Choosing moments to bound the energy of a ring of 7 sites in the Hubbard model

The seven sites have one orbital each, and the seven bonds are 1–2–…–7 and 1–7. The Hamiltonian is H = −t Σ hᵢⱼ + U Σ nᵢ↑nᵢ↓, where hᵢⱼ = Σσ (c†ᵢσ cⱼσ + h.c.) hops along a bond. Here t = 1 and U = 8, so energies are in units of t.

E₀ is the lowest energy of this finite lattice model with six electrons. Which of 11 families of constraints raise a lower bound on it most cheaply?

Bounds are rounded outwards (lower ones down, upper ones up). Unless stated otherwise, gaps and percentages come from the printed numbers.

The one-electron levels are −2, −1.247 (twice), 0.445 (twice) and 1.802 (twice), so six free electrons close a shell below a gap of 1.692, at a total of −8.99. With the interaction, the best determinant found, which breaks spin symmetry with |n↑ − n↓| up to 0.94, gives E₀ ≤ −2.61350, and a Lanczos vector of spin 0 over 1225 determinants gives E₀ ≤ −4.01456. Their difference, 1.40106, serves as the correlation energy.

A ground state makes the matrix ⟨A†B⟩ positive semidefinite for A, B in any list of operators, and has ⟨A†(Σnᵢ − 6)⟩ = 0, so the least ⟨H⟩ under these conditions is a lower bound. The first list has 1, cᵢσ, nᵢ, nᵢ↑nᵢ↓, cᵢ↑cᵢ↓, the spins Sᵢ and their adjoints. Averaging over spin rotations and the 14 permutations of the sites that preserve H leaves 20 unknown moments, and the bound is −8.98793, which up to rounding is no better than dropping the interaction. No state has the optimal moments found. They make site 1 empty, single and double with probabilities p₀ = 0.143, p₁ = 0.857 and p₂ = 0.000, for which Cauchy–Schwarz limits √(⟨h₁₂⟩² + ⟨h₁₇⟩²) to √(8p₁)(√p₀ + √p₂) = 0.99, yet they have √(1.284² + 1.284²) = 1.82.

At site 1 the equations of motion are
  [c₁↑, H] = −c₂↑ − c₇↑ + 8n₁↓c₁↑,
  [n₁↓c₁↑, H] = 8n₁↓c₁↑ − (n₁↓c₂↑ − S⁻₁c₂↓ + c†₂↓c₁↑c₁↓) − (n₁↓c₇↑ − S⁻₁c₇↓ + c†₇↓c₁↑c₁↓).
They suggest some of these 11 candidates, each taken together with adjoints, spin-rotated images and i ↔ j:
- Hubbard operators: nᵢ↓cᵢ↑ on the 7 sites
- hops: Σσ c†ᵢσ cⱼσ on the 7 bonds
- triplet pairs: cᵢ↑cⱼ↑ on the 7 bonds
- spin-dressed electrons: Sᶻᵢcⱼ↑ + S⁻ᵢcⱼ↓ on the 7 bonds
- pair-dressed holes: c†ⱼ↓cᵢ↑cᵢ↓ on the 7 bonds
- spin-dressed Hubbard operators: Sᶻᵢ(nⱼ↓ − ½)cⱼ↑ + S⁻ᵢ(nⱼ↑ − ½)cⱼ↓ on the 7 bonds
- distant pair dressings: c†ₖ↓cᵢ↑cᵢ↓ on the 7 pairs i, k two bonds apart
- distant hops: c†ᵢσ cₖσ′ on the 7 pairs i, k two bonds apart
- two-site density matrices: ρ ⪰ 0 on the 7 bonds
- four-site density matrices: ρ ⪰ 0 on the 7 connected sets of four
- stationarity conditions: ⟨[H, A†B]⟩ = 0, true of any eigenstate, for A and B of the form cᵢ↑ or nᵢ↓cᵢ↑

Each round tries every candidate left. The table gives the share of the remaining gap that it closes, and in brackets the moments that it adds. Of those that close at least 2% and a third of the round's largest share, the best per added moment is kept. A row ends when its family is kept. We stop after six rounds. Figures for sets whose bounds aren't printed use unrounded values.

candidate | round 1 | round 2 | round 3 | round 4 | round 5 | round 6
Hubbard operators | 78% (6) | 72% (4)
hops | 45% (13) | 33% (12) | 0% (12) | 0% (4) | 0% (4) | 0% (4)
triplet pairs | 0% (3) | 0% (3) | 0% (3) | 0% (1) | 0% (1) | 0% (1)
spin-dressed electrons | 0% (16) | 37% (14) | 25% (19) | 20% (5)
pair-dressed holes | 53% (15) | 20% (14) | 1% (19) | 1% (5) | 7% (9) | 11% (13)
spin-dressed Hubbard operators | 0% (18) | 11% (16) | 5% (19) | 10% (5) | 17% (9)
distant pair dressings | 1% (15) | 1% (15) | 0% (19) | 1% (10) | 0% (16) | 0.1% (22)
distant hops | 0% (21) | 12% (21) | 1% (20) | 0% (10) | 0% (10) | 0% (10)
two-site density matrices | 57% (2)
four-site density matrices | 99% (452) | 97% (450) | 90% (446)
stationarity conditions | 0% (3) | 0% (3) | 0% (3) | 3% (1) | 4% (1) | 1% (1)

round | added | moments | largest block | seconds for the kept set | E₀ ≥ | gap/correlation energy
1 | two-site density matrices | 22 | 8 | 0.05 | −6.14118 | 152%
2 | Hubbard operators | 26 | 8 | 0.03 | −4.61446 | 43%
3 | four-site density matrices | 472 | 20 | 0.7 | −4.07635 | 4.4%
4 | spin-dressed electrons | 477 | 20 | 0.8 | −4.06430 | 3.6%
5 | spin-dressed Hubbard operators | 486 | 22 | 1.0 | −4.05609 | 3.0%
6 | pair-dressed holes | 499 | 29 | 0.8 | −4.05141 | 2.6%

The spin-dressed electrons work together with the two-site density matrices: they raise the bound by under 0.001 in round 1, but by 0.778 in round 2. Once the two-site density matrices are in, the gain from pair-dressed holes falls from 2.612 to 0.425. Leaving one family out of the final set multiplies its gap by 1.00 (two-site density matrices), 1.62 (Hubbard operators), 4.4 (four-site density matrices), 1.39 (spin-dressed electrons), 1.25 (spin-dressed Hubbard operators) and 1.13 (pair-dressed holes).

Here are some uncertified moments of the optima found, beside the symmetry-averaged trial state's. Some spin correlations are left out.

moment | round 1 | round 2 | round 6 | trial state
⟨n₁↑n₁↓⟩ | 0.051 | 0.033 | 0.032 | 0.031
⟨h₁₂⟩ | 1.284 | 0.927 | 0.833 | 0.825
⟨S₁·S₂⟩ | – | – | −0.309 | −0.308

The mean occupations per one-electron orbital, each rounded on its own, are:

level | round 1 | round 2 | round 6 | trial state
−2.000 | 2.000 | 1.814 | 1.667 | 1.651
−1.247 | 2.000 | 1.534 | 1.556 | 1.556
0.445 | 0.000 | 0.386 | 0.299 | 0.303
1.802 | 0.000 | 0.173 | 0.311 | 0.316

With the multipliers checked in interval arithmetic, the families kept give −4.05141 ≤ E₀ ≤ −4.01456. For other values of U, here is the bracket with the first list and Hubbard operators, and the share of it that one more family closes.

U | −8 | −2 | 1 | 2 | 4 | 16
E₀ ≤ | −26.281 | −12.023 | −7.809 | −6.837 | −5.433 | −3.057
E₀ ≥ | −26.829 | −12.247 | −7.875 | −7.063 | −6.046 | −4.439
hops | 0% | 0% | 0% | 0% | 0% | 0%
triplet pairs | 0% | 0% | 0% | 0% | 0% | 0%
spin-dressed electrons | 16% | 30% | 52% | 54% | 55% | 57%
pair-dressed holes | 13% | 9% | 3% | 1% | 0.2% | 0.2%
spin-dressed Hubbard operators | 7% | 8% | 6% | 5% | 10% | 33%
distant pair dressings | 4% | 9% | 10% | 9% | 7% | 2%
distant hops | 0% | 0% | 0% | 0% | 0% | 0%
two-site density matrices | 0% | 0% | 0% | 0% | 16% | 69%
four-site density matrices | 90% | 79% | 86% | 88% | 89% | 98%
stationarity conditions | 0% | 0% | 0% | 0% | 0% | 0%